A two-dimensional donor in a magnetic field: moment bounds

In effective atomic units H = ½(p + A)² − 1/r in the continuum plane, with A_φ = ½r and no spin. Enclose E, the lowest level that goes as e^(imφ) with m = −3.

Bounds are rounded outwards (lower ones down, upper ones up). Gaps and percentages come from the printed numbers.

The radial potential is 4.5/r² − 1/r − 1.5 + 0.125r². Without the charge, the lowest radial function is g = r³ exp(−0.25r²), at 0.5. Write E = 0.5 − b. Then b > 0, and dropping the r² term gives b ≤ 100/49.

The true radial function ψ is positive, so μⱼ = ∫rʲgψ dr are moments of a positive measure. Testing the equation against rʲg gives (b + ½j)μⱼ₊₁ = μⱼ + ½j(j + 6)μⱼ₋₁. From μ₀ = 1,
  μ₁ = 1/b
  μ₂ = (μ₁ + (7/2)μ₀)/(b + 0.5) = (2 + 7b)/[b(1 + 2b)]
  μ₃ = (μ₂ + 8μ₁)/(b + 1) = (10 + 23b)/[b(1 + 2b)(1 + b)]
  μ₄ = (μ₃ + (27/2)μ₂)/(b + 1.5) = (74 + 289b + 189b²)/[b(1 + 2b)(1 + b)(3 + 2b)]
  μ₅ = (μ₄ + 20μ₃)/(b + 2) = (674 + 2069b + 1109b²)/[b(1 + 2b)(1 + b)(3 + 2b)(2 + b)]
  μ₆ = (μ₅ + (55/2)μ₄)/(b + 2.5) = (9488 + 39998b + 38903b² + 10395b³)/[b(1 + 2b)(1 + b)(3 + 2b)(2 + b)(5 + 2b)]

So every Hankel determinant of the moments is positive. Each is cleared of positive factors here, and solved within the interval left so far.
  μ₀μ₂ − μ₁²: −1 + 7b² > 0, so b ≥ 0.37796.
  μ₁μ₃ − μ₂²: 6 + 11b − 31b² − 49b³ > 0, so b ≤ 0.45441.
  3×3, from μ₀ to μ₄: 22 + 9b − 478b² − 734b³ + 1800b⁴ + 4198b⁵ + 1960b⁶ > 0, so b ≥ 0.40190.
  3×3, from μ₁ to μ₅: 940 + 9476b + 29423b² − 1078b³ − 175408b⁴ − 336122b⁵ − 238890b⁶ − 58408b⁷ > 0, so b ≤ 0.40490.
  4×4, from μ₀ to μ₆: 31892 + 501980b + 2277093b² + 630012b³ − 22978188b⁴ − 62919656b⁵ − 22394576b⁶ + 180669976b⁷ + 396776672b⁸ + 394275504b⁹ + 212484876b¹⁰ + 59926272b¹¹ + 6914880b¹² > 0, so b ≥ 0.40324.

To illustrate, take b a little off the final result. At b = 0.4, μ₁ to μ₄ are 2.50000, 6.66667, 19.0476 and 57.3935, and the matrix from μ₀ has pivots 1.00, 0.417 and −0.66. At b = 0.407, μ₁ to μ₅ are 2.45700, 6.56781, 18.6381, 56.2682 and 178.243, and the matrix from μ₁ has pivots 2.46, 1.08 and −1.6. So both are excluded.

Exact root isolation continues this, with abs(b) taken at the last upper bound:
last moment | degree in b | b ≥ | b ≤ | gap/abs(b) | seconds
μ₂ | 2 | 0.3 | 2.1 | 4.5 | <0.001
μ₃ | 3 | 0.377 | 0.455 | 0.19 | 0.001
μ₄ | 6 | 0.401 | 0.455 | 0.13 | 0.003
μ₅ | 7 | 0.4019 | 0.4049 | 0.0074 | 0.003
μ₆ | 12 | 0.4032 | 0.4049 | 0.0042 | 0.006
μ₇ | 14 | 0.40324 | 0.40340 | 4.0e-4 | 0.007
μ₈ | 20 | 0.403323 | 0.403398 | 1.9e-4 | 0.01
μ₉ | 22 | 0.4033230 | 0.4033315 | 2.1e-5 | 0.02
μ₁₀ | 30 | 0.4033275 | 0.4033315 | 9.9e-6 | 0.03
μ₁₁ | 33 | 0.40332756 | 0.40332807 | 1.3e-6 | 0.04
μ₁₂ | 42 | 0.40332784 | 0.40332807 | 5.7e-7 | 0.1
So 0.09667193 ≤ E ≤ 0.09667216. First-order theory gives b ≈ √0.5·Γ(7/2)/Γ(4) ≈ 0.3917, which understates the binding by 2.9%.